Certifying the spin gap of an acyclic C₁₂H₁₄ non-Kekulé diradical in the Pariser–Parr–Pople model

The molecule is C₁₂H₁₄, with the SMILES [CH2]C([CH2])=CC(=C)C=CC(=C)C=C. Its 12 carbons, numbered in that order, have one π orbital each, and the 11 bonds are 1–2–3, 4–5–6, 7–8–9–10, 11–12, 2–4, 5–7 and 9–11. The Hamiltonian is H = −t Σ hᵢⱼ + U Σ nᵢ↑nᵢ↓ + Σ Vᵢⱼ(nᵢ − 1)(nⱼ − 1), where hᵢⱼ = Σσ (c†ᵢσ cⱼσ + h.c.) hops along a bond. Here t = 2.4 eV and U = 11.26 eV. The geometry is idealized as flat, with bonds of 1.4 Å and 120° angles; 1–2–4–5, 2–4–5–7, 4–5–7–8, 5–7–8–9, 7–8–9–11 and 8–9–11–12 are trans. The last sum has each pair of atoms once. At r Å apart, Vᵢⱼ is Ohno's form U/√(1 + (Ur/14.4)²) rounded to 0.01 eV, which at the shortest distances gives 7.59 eV at 1.40 Å, 5.25 eV at 2.425 Å and 4.68 eV at 2.80 Å.

For 12 π electrons in this finite lattice model, E(S) is the lowest energy with total spin S. Which spin lies lowest, and by how much?

Bounds are rounded outwards (lower ones down, upper ones up). Gaps and ratios come from the rounded numbers.

The Hückel levels are ±5.053, ±4.492, ±3.495, ±2.062, ±1.088 and 0 (twice) eV, so 12 free electrons leave an open shell, with two in the two orbitals at 0 eV. That level is spanned by |1⟩ − |3⟩ and |1⟩ − |4⟩ + |6⟩. Atoms 1, 3, 4, 6, 7, 9 and 12 form one sublattice, against five in the other, so Ovchinnikov's rule suggests S = 1. The table has the first four of the seven possible spins.

S | multiplets | free electrons | E(S) ≤ (Lanczos vector)
0 | 226,512 | −32.38 | −22.498
1 | 382,239 | −32.38 | −23.001
2 | 196,625 | −30.20 | −21.367
3 | 44,044 | −26.08 | −18.512

The trial states suggest Δ = E(0) − E(1) ≈ 0.503 eV, but a positive lower bound on Δ needs a lower bound on E(0) above −23.001 eV. We minimize ⟨H⟩ over moments for which ⟨A†B⟩ is a positive semidefinite matrix, and verify the dual solution in interval arithmetic. The sector enters as ⟨A†Z⟩ = 0 for Z = Σnᵢ − 12 and the total Sᶻ − S and S⁺, which annihilate a multiplet's top state. Moments are averaged over particle–hole conjugation. Rung 0 draws A and B from 1, cᵢσ, nᵢ, nᵢ↑nᵢ↓, cᵢ↑cᵢ↓ and the spins Sᵢ, and each later rung adds a family, all together with adjoints, spin-rotated images and i ↔ j.

rung | added | moments | seconds | E(0) ≥ | E(1) ≥ | Δ ≥ | Δ ≤
0 | – | 311 and 552 | 0.3 | −32.381 | −32.381 | −9.380 | 9.883
1 | nᵢ↓cᵢ↑ on the 12 atoms | 408 and 750 | 0.5 | −27.209 | −26.869 | −4.208 | 4.371
2 | c†ᵢσ cⱼσ′ and cᵢσ cⱼσ′ on the 11 bonds | 809 and 1730 | 3.8 | −24.014 | −23.892 | −1.013 | 1.394
3 | Sᶻᵢcⱼ↑ + S⁻ᵢcⱼ↓ on the 11 bonds | 1113 and 2338 | 8.2 | −23.576 | −23.571 | −0.575 | 1.073
4 | nᵢcⱼ↑ on the 11 bonds | 1585 and 3295 | 23 | −23.388 | −23.392 | −0.387 | 0.894

No rung proves Δ > 0: the last leaves 0.890 eV between the bounds on E(0), which is 1.8 times the expected gap. The differences of each rung's two lower bounds, −0.340, −0.122, −0.005 and 0.004 eV from rung 1 on, are only estimates, and rungs 1, 2 and 3 have the sign opposite to the trial states'.

Fixing Sᶻ = 0 alone could never prove this order, since the triplet has such a component too. At rung 2 the bound with no condition on the spin is −24.182 eV, against −24.014 eV for S = 0.

Some uncertified moments at rung 4, beside the trial states', are:

moment | S = 0, optimum | S = 0, trial | S = 1, optimum | S = 1, trial
⟨Sᶻ₁⟩ | 0.000 | 0.000 | 0.334 | 0.347
⟨Sᶻ₂⟩ | 0.000 | 0.000 | −0.081 | −0.092
⟨Sᶻ₃⟩ | 0.000 | 0.000 | 0.328 | 0.339
⟨Sᶻ₄⟩ | 0.000 | 0.000 | 0.225 | 0.261
⟨Sᶻ₅⟩ | 0.000 | 0.000 | −0.049 | −0.066
⟨Sᶻ₆⟩ | 0.000 | 0.000 | 0.226 | 0.227
⟨Sᶻ₇⟩ | 0.000 | 0.000 | 0.019 | 0.028
⟨Sᶻ₈⟩ | 0.000 | 0.000 | −0.013 | −0.033
⟨h₁₂⟩ | 1.140 | 1.233 | 1.133 | 1.139
⟨h₂₃⟩ | 1.155 | 1.332 | 1.147 | 1.163
⟨h₂₄⟩ | 0.950 | 0.500 | 0.956 | 0.921
⟨h₄₅⟩ | 1.133 | 1.308 | 1.058 | 1.022
⟨h₅₆⟩ | 1.221 | 1.080 | 1.286 | 1.372
⟨h₅₇⟩ | 0.831 | 0.725 | 0.819 | 0.716
⟨h₇₈⟩ | 1.537 | 1.597 | 1.543 | 1.607
⟨h₈₉⟩ | 0.836 | 0.750 | 0.832 | 0.744
electrons per orbital at −2.062 | 1.917 | 1.902 | 1.915 | 1.909
electrons per orbital at −1.088 | 1.835 | 1.833 | 1.821 | 1.845
electrons per orbital at 0.000 | 1.000 | 1.000 | 1.000 | 1.000
electrons per orbital at 1.088 | 0.165 | 0.167 | 0.178 | 0.155

For the plain Hubbard model on the same graph, in units of t, the first rungs give these lower bounds on Δ.

model | E(1) ≤ | E(0) ≤ | difference | rung 1 | rung 2 | rung 3
Hubbard, U = 1t | −10.996 | −10.858 | 0.138 | −0.302 | −0.244 | −0.079
Hubbard, U = 2t | −8.979 | −8.790 | 0.189 | −0.642 | −0.485 | −0.169
Hubbard, U = 4t | −6.187 | −6.001 | 0.186 | −1.085 | −0.775 | −0.291